Boundary terms in a cluster bound for the infinite-U Hubbard model on the dimerized zigzag ladder at n = 1/3

Spin-½ electrons move on an infinite one-dimensional lattice with sites A and B in each cell, and the operators c are projected so that no site is doubly occupied. Each cell's bonds, with the far end's cell offset in brackets, are of three types:
  α (strong): A–B, with t = 1
  β (weak): B–A(1), with t = 0.5
  γ (second neighbours): A–A(1), B–B(1), with t = −0.2
Each site has four bonds.

  H = −Σ_bonds t T_ij,

with T_ij = Σ_σ (c†_iσ c_jσ + h.c.) and n_i = n_i↑ + n_i↓. There are n = 1/3 electrons per site, or 2/3 per cell, and e is the ground-state energy per site.

Take the cluster A0 B0 A1 B1 A2 B2 A3 B3, with sites numbered 1 to 8 in that order. Sites are named by position, so B1 is site B of cell 1. Which equalities between the means of equivalent operators raise its lower bound on e most, starting from equal weights?

Bounds are rounded outwards (lower ones down, upper ones up). Gaps and percentages come from the printed numbers.

Averaging a ground state over the lattice's symmetries keeps its energy and gives equivalent terms equal means. All sites are equivalent. So if a cluster operator h has the same total coefficient, for each type of term, as one cell of H − μ Σ n_i, then 2e − (2/3)μ = ⟨h⟩, which is at least the lowest level λ of h over all sectors of particle number and Sᶻ. Each bound has its own best μ, and a cluster's means refer to a mixture of the lowest states of h with the right density. The cluster has the bonds α 12 34 56 78, β 23 45 67, γ 13 24 35 46 57 68. Equal weights give
  h = −0.25(T_12 + T_34 + T_56 + T_78) − (1/6)(T_23 + T_45 + T_67) + (1/15)(T_13 + T_24 + T_35 + T_46 + T_57 + T_68) − μ[0.25(n_1 + n_2 + n_3 + n_4 + n_5 + n_6 + n_7 + n_8)],
and e ≥ −0.38165 at μ ≈ −1.08. The largest sector has 560 states. Some of the means that should agree are (uncertified)
  T_12 0.516, T_34 0.672;
  T_13 0.280, T_24 0.217, T_35 0.223;
  n_1 0.198, n_2 0.359, n_3 0.382, n_4 0.395.

Upper bounds come from trial states. Uncorrelated sites, filled at random, have energy 0. A Fermi sea with one fixed spin direction on each site (a net spin of 0.17 per site) gives e ≤ −0.36990. Matrix-product states of bond dimension 16 and 40 give e ≤ −0.36989 and −0.36990, the last with Sᶻ = 1/3 per cell. A gap is the distance from a lower bound to −0.36990, relative to the energy 0.36990 gained over the uncorrelated sites.

If operators F and G are equivalent in the lattice, a multiple of F − G may be added to h, and the best one forces ⟨F⟩ = ⟨G⟩. Below, operators are averaged over the permutations generated by (1 8)(2 7)(3 6)(4 5). For the five types of operator whose means disagree most, among simple ones on up to three orbitals, imposing just the most violated relation gives
  n_4 − n_1, with mean 0.197: e ≥ −0.37911;
  T_34 − T_12, with mean 0.156: e ≥ −0.38097;
  n_3 T_56 − n_1 T_34, with mean 0.131: e ≥ −0.38007;
  n_4 T_23 − n_1 T_23, with mean 0.103: e ≥ −0.37749;
  n_3 T_67 − n_1 T_45, with mean 0.086: e ≥ −0.38086.
Each step below makes such trials and keeps the best, reoptimizing all coefficients. An arrow is a translation, and ~ another symmetry.
step | F | G | their sites | ⟨F⟩, ⟨G⟩ before | both after | lower bound | its rise as a share of the starting gap
1 | n_4 T_23 | n_1 T_23 | B1 B0 A1 ~ A0 B0 A1 | 0.135, 0.032 | 0.069 | −0.37749 | 35%
2 | n_3 | n_1 | A1 → A0 | 0.410, 0.230 | 0.313 | −0.37566 | 16%
3 | n_3 T_78 | n_1 T_56 | A1 A3 B3 → A0 A2 B2 | 0.209, 0.152 | 0.158 | −0.37467 | 8.4%
4 | n_2 | n_1 | B0 ~ A0 | 0.365, 0.305 | 0.325 | −0.37359 | 9.2%
5 | T_45 | T_23 | B1 A2 → B0 A1 | 0.515, 0.409 | 0.446 | −0.37303 | 4.8%
6 | n_1 T_25 | n_3 T_47 | A0 B0 A2 → A1 B1 A3 | 0.042, 0.015 | 0.030 | −0.37273 | 2.6%
7 | T_14 | T_36 | A0 B1 → A1 B2 | 0.098, 0.028 | 0.102 | −0.37236 | 3.1%
8 | n_4 T_26 | n_3 T_15 | B1 B0 B2 ~ A1 A0 A2 | −0.101, −0.110 | −0.105 | −0.37226 | 0.9%
9 | T_12 | T_34 | A0 B0 → A1 B1 | 0.635, 0.617 | 0.624 | −0.37215 | 0.9%
10 | T_26 | T_15 | B0 B2 ~ A0 A2 | −0.205, −0.223 | −0.175 | −0.37193 | 1.9%
11 | n_4 | n_3 | B1 ~ A1 | 0.337, 0.332 | 0.333 | −0.37183 | 0.9%
12 | T_24 | T_13 | B0 B1 ~ A0 A1 | 0.297, 0.293 | 0.297 | −0.37182 | 0.1%

At step 3 the largest mismatch, 0.180 between T_23 and T_45, would have gained 0.00020, against 0.00099 for the one kept. Steps 1, 3, 6, 7, 8 and 10 bring in operators that h did not contain. Rounded to three decimals, which removes steps 3 and 8, the final certificate, at μ = −1.095, adds to h
  −0.002(n_4 T_23 − n_1 T_23) + 0.331(n_3 − n_1) − 0.026(n_2 − n_1) + 0.039(T_45 − T_23) + 0.001(n_1 T_25 − n_3 T_47) + 0.027(T_14 − T_36) + 0.156(T_12 − T_34) + 0.047(T_26 − T_15) + 0.102(n_4 − n_3) + 0.011(T_24 − T_13).
With 0, 1, 2, … electrons the lowest levels are about 0.000, −0.012, −0.014, −0.014, −0.014, 0.26, 0.63, 1.29, 2.19. The proved minimum gives e ≥ [−0.01373 − 1.095 × 2/3]/2 ≥ −0.37187. A separate certificate, not shown, has less rounded coefficients, and its own minimum over all particle numbers gives −0.37182.

Optimizing the weights of H's terms imposes 7 relations and gives −0.37182. Whole families, with S_i the spin at i and S_ij = ½ c†_i σ c_j + h.c. (σ being the Pauli matrices), add next to nothing to that. The trials were of T_ij, n_i n_j, S_i·S_j, n_k T_ij, S_k·S_ij, n_k n_i n_j and n_k S_i·S_j, alone and in combination.

Result: −0.37182 ≤ e ≤ −0.36990, a gap of 0.52%. The lower bound comes from the separate certificate for step 12.